A sum of squares for two coupled anharmonic coordinates

(a) A particle in two dimensions has H = −∇² + V with V = 9x⁴ + y⁴/4 − 4xy (ħ²/2m = 1). E₀ is its lowest energy. Enclose E₀ between a sum of squares and a Gaussian.
(b) As in (a), with V = 9x⁴ + 2y⁴ − 4xy.

Bounds are rounded outwards (lower ones down, upper ones up). Gaps and percentages come from the rounded numbers as printed.

(a) For any real vector field W, H = ΣAᵢ†Aᵢ + U with Aᵢ = ∂ᵢ + Wᵢ and U = V + div W − |W|². So E₀ ≥ min U.

W = (x/2, y/2) has div W = 1 and |W|² = x²/4 + y²/4, so
  U = 9x⁴ + y⁴/4 − x²/4 − 4xy − y²/4 + 1
    = 9(x² − y²/18 − 1/8)² + (2/9)(y² − 63/32)² + (xy − 1)² + 2(x − y/2)² − 513/512
and E₀ ≥ −513/512 > −1.01.

W = (x, y/2) has div W = 3/2 and |W|² = x² + y²/4, so
  U = 9x⁴ + y⁴/4 − x² − 4xy − y²/4 + 3/2
    = 9(x² − y²/9 − 1/9)² + (5/36)(y² − 13/5)² + 2(xy − 3/4)² + (x − y/2)² − 27/40
and E₀ ≥ −27/40 > −0.68.

W = (7x/3 − 2y/3, 2y/3 − 2x/3) has div W = 3 and |W|² = 53x²/9 − 4xy + 8y²/9, so
  U = 9x⁴ + y⁴/4 − 53x²/9 − 8y²/9 + 3
    = 9(x² − 28/81)² + (1/4)(y² − 16/9)² + x²/3 + 827/729
and E₀ ≥ 827/729 > 1.13.

Upper bound. Let ψ² be Gaussian with covariance C = [[α, κ], [κ, β]] and mean 0, so that its kinetic energy is tr C⁻¹/4. Here ⟨V⟩ = 27α² + 3β²/4 − 4κ. With α = 1/6, β = 2/3 and κ = 1/12, E₀ ≤ (8/5 + 2/5) + (3/4 + 1/3 − 1/3) = 11/4 = 2.75.

So 1.13 ≤ E₀ ≤ 2.75, a gap of 41% of the zero-point energy (3.96). Numerically (uncertified) E₀ ≈ 2.631. On the same scale the lower bounds −1.01, −0.68 and 1.13 miss it by 92%, 84% and 38%, and the upper by 3.0%.

(b) W = (x, y) has div W = 2 and |W|² = x² + y², so
  U = 9x⁴ + 2y⁴ − x² − 4xy − y² + 2
    = 9(x² − y²/18 − 2/9)² + (71/36)(y² − 40/71)² + (xy − 1/2)² + 3(x − y/2)² + y²/4 + 193/284
and E₀ ≥ 193/284 > 0.67.

W = (2x, y) has div W = 3 and |W|² = 4x² + y², so
  U = 9x⁴ + 2y⁴ − 4x² − 4xy − y² + 3
    = 9(x² − y²/9 − 5/18)² + (17/9)(y² − 23/34)² + 2(xy − 1/2)² + (x − y)² + 16/17
and E₀ ≥ 16/17 > 0.94.

W = (2x − 2y/3, y − 2x/3) has div W = 3 and |W|² = 40x²/9 − 4xy + 13y²/9, so
  U = 9x⁴ + 2y⁴ − 40x²/9 − 13y²/9 + 3
    = 9(x² − y²/18 − 20/81)² + (71/36)(y² − 274/639)² + x²y² + 4004/1917
and E₀ ≥ 4004/1917 > 2.08.

Upper bound. Here ⟨V⟩ = 27α² + 6β² − 4κ. With α = 1/6, β = 1/3 and κ = 1/30, E₀ ≤ (75/49 + 75/98) + (3/4 + 2/3 − 2/15) = 10523/2940 < 3.58.

So 2.08 ≤ E₀ ≤ 3.58, a gap of 38% of the zero-point energy (3.92). Numerically (uncertified) E₀ ≈ 3.452. On the same scale the lower bounds 0.67, 0.94 and 2.08 miss it by 71%, 64% and 35%, and the upper by 3.3%.